Quantum bond vibrations in an acyclic C₁₃H₁₅ skeleton

In a Su–Schrieffer–Heeger model without Coulomb terms, 13 π electrons in all, each of spin ½, move on 13 carbon atoms, bonded along 1–2–3–4–5–6–7–8–9, 5–10–11–12–13. The one-electron matrix h has −t on each of the 12 bonds, and each t is the coordinate of its own untruncated oscillator, with the potential (t − 1)²/κ and the quantum ω. In units of an unstrained bond's hopping, κ = 0.5 and ω = 0.2. Enclose the ground energy E, counted from the free oscillators' zero-point energy.

Bounds are rounded outwards (lower ones down, upper ones up), and both terms of a bond's energy are rounded so as to lower it. The tables' gaps come from the printed numbers.

At t = 1, det(x + h) = x(x² − x − 1)²(x² + x − 1)²(x⁴ − 6x² + 7). The occupied Hückel levels are −2.101, −1.618, −1.618, −1.259, −0.618, −0.618, 0, the last singly, which before rounding give −15.665. A Lewis structure that doubles 2–3, 4–5, 6–7, 8–9, 10–11, 12–13, at t = 1.5, gives E ≤ −6·2.5 = −15.

At any geometry the electrons' energy is at least −tr|X|, with X = h − μ, and tr|X| ≤ tr(A + XA⁻¹X)/2 for every matrix A > 0. That is quadratic in the t's, so H lies above a set of softened harmonic oscillators. For μ = 0 and a diagonal A, each atom adds −A/2. A bond gains −ct², with c the mean of 1/A on its two atoms, and its ground energy is −c/(1 − κc) + (ω/2)(√(1 − κc) − 1).
A = 1.9, as in McClelland's bound, gives E ≥ −13·0.95 − 12(0.7143 + 0.0142) = −21.092. Better, take A = 1.4 on the three atoms with one bond, 1.9 on the nine atoms with two bonds and 2.3 on the one atom with three bonds:
three bonds of type 1–2: c = 165/266, 1 − κc = 367/532, energy −0.8992 − 0.017
six bonds of type 2–2: c = 10/19, 1 − κc = 14/19, energy −0.7143 − 0.0142
three bonds of type 2–3: c = 210/437, 1 − κc = 332/437, energy −0.6326 − 0.0129
So E ≥ −(3·1.4 + 9·1.9 + 1·2.3)/2 − 3·0.9162 − 6·0.7285 − 3·0.6455 = −20.8561.

From above, relaxing the bonds to t = 1 + κp, with p the bond order, moves the levels to −2.72, −2.15, −2.15, −1.68, −0.92, −0.92, 0, at an elastic cost of 2.732. From the unrounded levels, that determinant gives E ≤ −18.370, and mixing in states with one phonon and one electron–hole pair gives E ≤ −18.429 (20 ms). The tables give upper minus lower bound relative to the upper bound's gain over Hückel, here 2.764. The choice A = |X|, with μ at the Fermi level, makes the inequality exact at one geometry, but here μ lies on the half-filled level, so |X| is singular. The first two rows are worked above, and the last bound is a separate certificate with a full matrix A.
A | E ≥ | gap
a number | −21.092 | 96%
by number of bonds | −20.8561 | 88%
optimized (6 ms) | −18.817 | 14%

The optimized A leaves frequencies of 0.61, 0.61, 0.63, 0.65, 0.65, 0.67, 0.82, 0.82, 0.85, 0.86, 0.86, 0.87 times ω. Against the determinant it loses 0.447, 31% of that in the potential's minimum and 69% in zero-point energy, while the phonon admixture gains 0.059. Uncertified:
bonds | relaxed t | mean t in the lower bound
1–2, 8–9, 12–13 | 1.44 | 1.43
2–3, 7–8, 11–12 | 1.23 | 1.23
3–4, 6–7, 10–11 | 1.38 | 1.38
4–5, 5–6, 5–10 | 1.25 | 1.25

one change | range of relaxed t | E ≥, optimized A | E ≤ | gap
ω = 0.03 | as above | −18.512 | −18.380 | 4.9%
ω = 0.3 | as above | −18.966 | −18.454 | 18%
ω = 0.5 | as above | −19.239 | −18.497 | 26%
ω = 1 | as above | −19.854 | −18.582 | 44%
κ = 0.1 | 1.05 to 1.09 | −16.347 | −16.216 | 24%
κ = 0.2 | 1.10 to 1.17 | −16.975 | −16.768 | 19%
κ = 0.3 | 1.14 to 1.26 | −17.593 | −17.321 | 16%
κ = 1.2 | 1.46 to 2.10 | −23.074 | −22.344 | 11%
κ = 1.5 | 1.54 to 2.39 | −24.906 | −24.039 | 10%